The 5gφ level of SH¹⁶⁺ at R = 3 bohr

An electron in ℝ³ has H = −½Δ − 16/r_A − 1/r_B in atomic units, with A and B fixed 3 apart. In ξ = (r_A+r_B)/3 and η = (r_B−r_A)/3, 5gφ has axial angular momentum m = 3, no node in ξ and one node in η. We enclose the 5gφ eigenvalue E.

Bounds are rounded outwards (lower ones down, upper ones up). Gaps and percentages come from the printed numbers, unless stated otherwise.

At R = 0 the level is the 5g state of charge 17, at −289/50. 4fφ and 5gφ never cross, so at large R they end at −8 (n = 4 on A) and −128/25 (n = 5 on A), 5gφ with parabolic numbers n₁ = 0, n₂ = 1. The multipole series −128/25 − 1/R − 15/(32R²) + 225/(256R³) estimates −5.473, without proof.

With E = −(2/9)p², 2r_Ar_B(H−E) splits into
X = −∂(ξ²−1)∂ + 9/(ξ²−1) + p²(ξ²−1) − 51ξ on ξ > 1 and Y = −∂(1−η²)∂ + 9/(1−η²) + p²(1−η²) − 45η on |η| < 1.
Let α be X's lowest eigenvalue, and β Y's second. Both grow with p, and they cancel at the p of 5gφ. So any p and λ with α ≥ λ ≥ −β prove E ≥ −(2/9)p², and the reverse inequalities prove the reverse.

For a lower bound take p = 4.98 and λ = −28.8, and put ν = 51/2p = 425/83 and x = 9.96(ξ−1). Expand in Laguerre functions, f = x^(3/2) e^(−x/2) Σ cₖLₖ⁽³⁾(x), whose squared norms go as the binomials C(k+3,3). X is the diagonal 19.92(k+2) − ν(ν−1) − 51, plus D†D with D = x d/dx + x/2 − 342/83, minus 44.82/(x+19.92). D†D is a sum of squares that link neighbouring k. The last term is −9/4 plus more squares, since f²x/(x+19.92) is the minimum of (f−d)² + xd²/19.92 over a second series d with coefficients dₖ. Dropping the squares that reach k ≥ 2 can only lower X + 28.8. It leaves a diagonal tail ≥ 34.1 and this form, exact in the proof and rounded here:
−5.709c₀² + 56.84c₁² + (2.620c₀ + 4c₁)² + 2.25(c₀ − d₀)² + 9(c₁ − d₁)² + 0.4518(d₀ − d₁)².
Gaussian elimination, here and below on the exact form, gives the pivots 2.70 (d₀), 1.53 (c₀), 9.28 (d₁), 5.78 (c₁). Each negative one counts an eigenvalue under λ, and with no negative pivot, α ≥ −28.8.

On series Σ (2l+1)uₗPₗ⁽³⁾(η) of associated Legendre functions, Y − 28.8 has the form Σ C(l+3,6)[(2l+1)(l²+l−73.8)uₗ² + 45(l+4)(uₗ−uₗ₊₁)² + 24.8004(l+4)(l+5)(uₗ−uₗ₊₂)²/(2l+3)]. Dropping the squares that reach l ≥ 12 leaves a tail ≥ 82.2 and this symmetric 9×9 band matrix:
l | diagonal | to l+1 | to l+2 | pivot
3 | 36.71 | −315 | −154.3 | 36.7
4 | 581.9 | −2520 | −1136 | −2121
5 | 5331 | −11340 | −4807 | 11650
6 | 30828 | −37800 | −15277 | 24044
7 | 130927 | −103950 | −40439 | 56866
8 | 448644 | −249480 | −94074 | 139913
9 | 1.313×10⁶ | −540540 | −198602 | 447693
10 | 3.020×10⁶ | −1081080 | – | 1.63×10⁶
11 | 5.299×10⁶ | – | – | 3.97×10⁶
With one negative pivot, β ≥ 28.8 and E ≥ −(2/9)(4.98)² ≥ −5.512.

For an upper bound keep every square, but set the coefficients with k ≥ 2 or l ≥ 12 to zero, which can only raise α and β. At p = 4.95, λ = −28.9 and ν = 170/33, X + 28.9 gives
−6.137c₀² + 54.65c₁² + (2.652c₀ + 4c₁)² + 4(1.652c₁)² + 2.25(c₀ − d₀)² + 9(c₁ − d₁)² + 0.4545(d₀ − d₁)² + 2.273d₁²,
with pivots 2.70 (d₀), 1.27 (c₀), 11.5 (d₁), −0.828 (c₁), so α < −28.9. Y − 28.9 gives Σ C(l+3,6)[(2l+1)(l²+l−73.9)uₗ² + 45(l+4)(uₗ−uₗ₊₁)² + 24.5025(l+4)(l+5)(uₗ−uₗ₊₂)²/(2l+3)]:
l | diagonal | to l+1 | to l+2 | pivot
3 | 34.16 | −315 | −152.5 | 34.2
4 | 562.0 | −2520 | −1123 | −2343
5 | 5241 | −11340 | −4750 | 11139
6 | 30521 | −37800 | −15094 | 23028
7 | 130068 | −103950 | −39953 | 52047
8 | 446545 | −249480 | −92944 | 105071
9 | 1.309×10⁶ | −540540 | −196216 | 110134
10 | 3.399×10⁶ | −1081080 | – | −3.25×10⁶
11 | 8.024×10⁶ | – | – | 9.75×10⁶
With 2 negative pivots, β < 28.9 and E < −5.445.

Keeping N Laguerre and L Legendre terms, and tuning p, gives these bounds on E. The spreads are the distances between the two bounds on α, and on β, at the true p.
N | L | α spread | β spread | lower | upper | gap/(−E) | time
0 | 0 | – | – | −23.4 | none | – | 8 ms
2 | 3 | 0.2 | 45 | −13.7 | −4.2 | 174% | 20 ms
2 | 5 | 0.2 | 13 | −6.77 | −5.20 | 29% | 10 ms
2 | 7 | 0.2 | 2 | −5.74 | −5.43 | 5.7% | 10 ms
2 | 9 | 0.2 | 0.03 | −5.480 | −5.455 | 0.46% | 10 ms
3 | 11 | 0.0004 | 0.0002 | −5.459335 | −5.459270 | 0.0012% | 9 ms
4 | 13 | 1×10⁻⁷ | 8×10⁻⁷ | −5.459280707 | −5.459280609 | 1.8×10⁻⁶% | 10 ms
The first row, with no squares, solves 8p + 25.5/p − 650.25/p² = 78.25. With long cuts but one whole group of squares omitted, the bound is −10.8 without 45(1−η) (98% too low), −9.22 without p²(1−η²) (69% too low), −6.00 without D†D (9.9% too low) and −5.508 without the differences of the dₖ (0.89% too low). The estimate −5.473 was 0.25% too low.

Uncertified, the eigenfunctions of X and Y for 5gφ have ⟨ξ⟩ = 1.516, ⟨ξ²⟩ = 2.360, ⟨η⟩ = 0.463 and ⟨η²⟩ = 0.307. So ⟨1/r_A⟩ = (2/3)(1.516 + 0.463)/(2.360 − 0.307) = 0.643, ⟨1/r_B⟩ = (2/3)(1.516 − 0.463)/(2.360 − 0.307) = 0.342. Their unrounded values give ⟨−½Δ⟩ = 5.17 and, by the virial theorem, dE/dR = 0.098.

Changing the number of η nodes from 1, cuts that reach a gap of 0.01% before rounding give:
level | ξ, η nodes | p | N | L | E
4fφ | 0, 0 | 6.1 | 3 | 10 | [−8.3177, −8.3174]
5gφ | 0, 1 | 5.0 | 3 | 10 | [−5.4597, −5.4592]
6hφ | 0, 2 | 4.2 | 4 | 11 | [−3.9067, −3.9066]
7iφ | 0, 3 | 3.6 | 5 | 11 | [−2.9392, −2.9390]
8kφ | 0, 4 | 3.2 | 5 | 12 | [−2.2717, −2.2715]